The ground-state spin of spins 1 on a triangular orthobicupola

All 12 sites have spin s = 1. H = Σ J Sᵢ·Sⱼ over 24 bonds:
J = 2 on 1–7, 1–10, 2–7, 2–10, 3–8, 3–11, 4–8, 4–11, 5–9, 5–12, 6–9, 6–12
J = 1 on 1–2, 1–6, 2–3, 3–4, 4–5, 5–6, 7–8, 7–9, 8–9, 10–11, 10–12, 11–12
Without diagonalizing, which total spin from 0 to 12 has the least energy E(S)? M is the total Sᶻ.

Bounds are rounded outwards (lower ones down, upper ones up). Differences and the percentage come from the printed bounds.

Lieb–Mattis fails on the loop 1–2–7–1, with its 3 antiferromagnetic bonds. A best collinear state turns 3…7, 10 down and frustrates 1–2, 3–4, 4–5, 5–6, 8–9, 11–12, for an energy −36 + 2×6 = −24 and |M| = 0.

S(A) sums the spins on the sites A, and a ⊗ b → c gives the sizes of two spins and of their sum. In a coupled state Sᵢ acts as gᵢS(A) (projection theorem), with g = 1 at first. Joining A to B adds the energy K times the product S(A)·S(B), where K = Σ J gᵢgⱼ over the bonds between them:
  Align S(5,6) to 2: g = 1/2, inner bonds 1×1 = 1.
  Align S(7,10) to 2: g = 1/2.
  Align S(8,11) to 2: g = 1/2.
  Align S(9,12) to 2: g = 1/2.
  S₁ with S(7,10), 1 ⊗ 2 → 1: product (2 − 2 − 6)/2 = −3, K = 2×2×(1/2) = 2, energy −6; g scales by (2 − 3)/2 = −1/2 and 3/2.
  S(1,7,10) with S₃, 1 ⊗ 1 → 2: product (6 − 2 − 2)/2 = 1, K = 0, energy 0; g scales by 1/2 and 1/2.
  S(1,3,7,10) with S₂, 2 ⊗ 1 → 1: product (2 − 6 − 2)/2 = −3, K = 1×(−1/4) + 1×(1/2) + 2×2×(3/8) = 1.75, energy −5.25; g scales by (6 − 3)/2 = 3/2 and −1/2.
  S(1,2,3,7,10) with S(8,11), 1 ⊗ 2 → 1: product (2 − 2 − 6)/2 = −3, K = 2×2×(1/2)×(3/4) + 2×1×(1/2)×(9/16) = 2.0625, energy −6.1875; g scales by (2 − 3)/2 = −1/2 and 3/2.
  S(1,2,3,7,8,10,11) with S₄, 1 ⊗ 1 → 0: product (0 − 2 − 2)/2 = −2, K = 1×(−3/8) + 2×2×(3/4) = 2.625, energy −5.25.
  S(5,6) with S(9,12), 2 ⊗ 2 → 0: product (0 − 6 − 6)/2 = −6, K = 4×2×(1/2)×(1/2) = 2, energy −12.
So min E ≤ 1 − 6 − 2×5.25 − 6.1875 − 12 = −33.6875, with S = 0. A matrix-product state certifies E(0) ≤ −36.263. Any sector with a lower bound above that is out.

Split H − 5M into solvable pieces, whose minima add up to a lower bound. M′ is a piece's own M:
  S₁·S₆ − M′ is least at 1 ⊗ 1 → 0: −2 − 1×0 = −2; likewise S₂·S₃ and S₄·S₅
  0.25 S(1,2,7)² − 0.5M′ is least at spin 0: 0.25×0 − 0.5×0 = 0; likewise S(1,2,10)², S(3,4,8)², S(3,4,11)², S(5,6,9)² and S(5,6,12)²
  0.5 S(7,8,9)² − 1.5M′ is least at spin 1: 0.5×2 − 1.5×1 = −0.5; likewise S(10,11,12)²
  1.5 S(1,2)·S(7,10) − 3M′ is least at 2 ⊗ 2 → 1: 1.5×(−5) − 3×1 = −10.5; likewise S(3,4)·S(8,11) and S(5,6)·S(9,12)
Bonds in several pieces get their full J: 2×0.5 = 1 on 1–2; 1.5 + 0.5 = 2 on 1–7 (and bonds equivalent by symmetry). The pieces' fields total 3 + 1 + 2×0.5 = 5 on 1…6; 3 + 1.5 + 0.5 = 5 on 7…12. Subtract the squares' s(s+1) terms, 15. The sum is −3×2 − 2×0.5 − 3×10.5 − 15 = −53.5, so at M = S, E(S) ≥ −53.5 + 5S. That reaches −36.263 at S ≈ 3.45, and excludes S ≥ 4.

A moment bound minimizes ⟨H⟩ requiring only ⟨O†O⟩ ≥ 0 for spin polynomials O of a given degree (at degree 3, scalars and vectors on connected sites), and that S² acts as S(S+1) in the moments used. Optimality adds two facts about a sector's lowest state: ⟨[H, Sᵢ·Sⱼ×Sₖ]⟩ = 0, and ⟨[O, [H, O]]⟩ ≥ 0 for O = Σ c Sᵢ·Sⱼ. Certified bounds on E(S) (costs are for S = 0), with a dash where one wasn't run:
S | multiplets | degree 1 (10 moments, <0.1 s) ≥ | degree 2 (236, 0.2 s) ≥ | + optimality (236, 0.4 s) ≥ | + degree 3 (1729, 5 s) ≥ | trial ≤
0 | 4213 | −52.367 | −36.711 | −36.609 | −36.306 | −36.263
1 | 11,298 | −51.512 | −35.787 | −35.684 | −35.336 | −34.750
2 | 15,026 | −49.802 | −33.915 | – | – | –
3 | 14,938 | −47.233 | −31.095 | – | – | –
The spins not listed are already excluded.

Degree 1 removes none; degree 2 removes S = 1, 2 and 3. E(0) is enclosed to 0.043 (0.12% of 36.263). So the ground state has S = 0, as the collinear state suggests. The lowest level of another spin lies between −35.336 + 36.263 = 0.927 and −34.75 + 36.306 = 1.556 higher.

Uncertified, symmetrized ⟨Sᵢ·Sⱼ⟩ at S = 0 in the last relaxation (trial state in brackets), for one bond of each symmetry class: 0.93 (0.93) on 1–2, −0.80 (−0.78) on 1–6, −1.40 (−1.41) on 1–7, −0.50 (−0.49) on 7–8.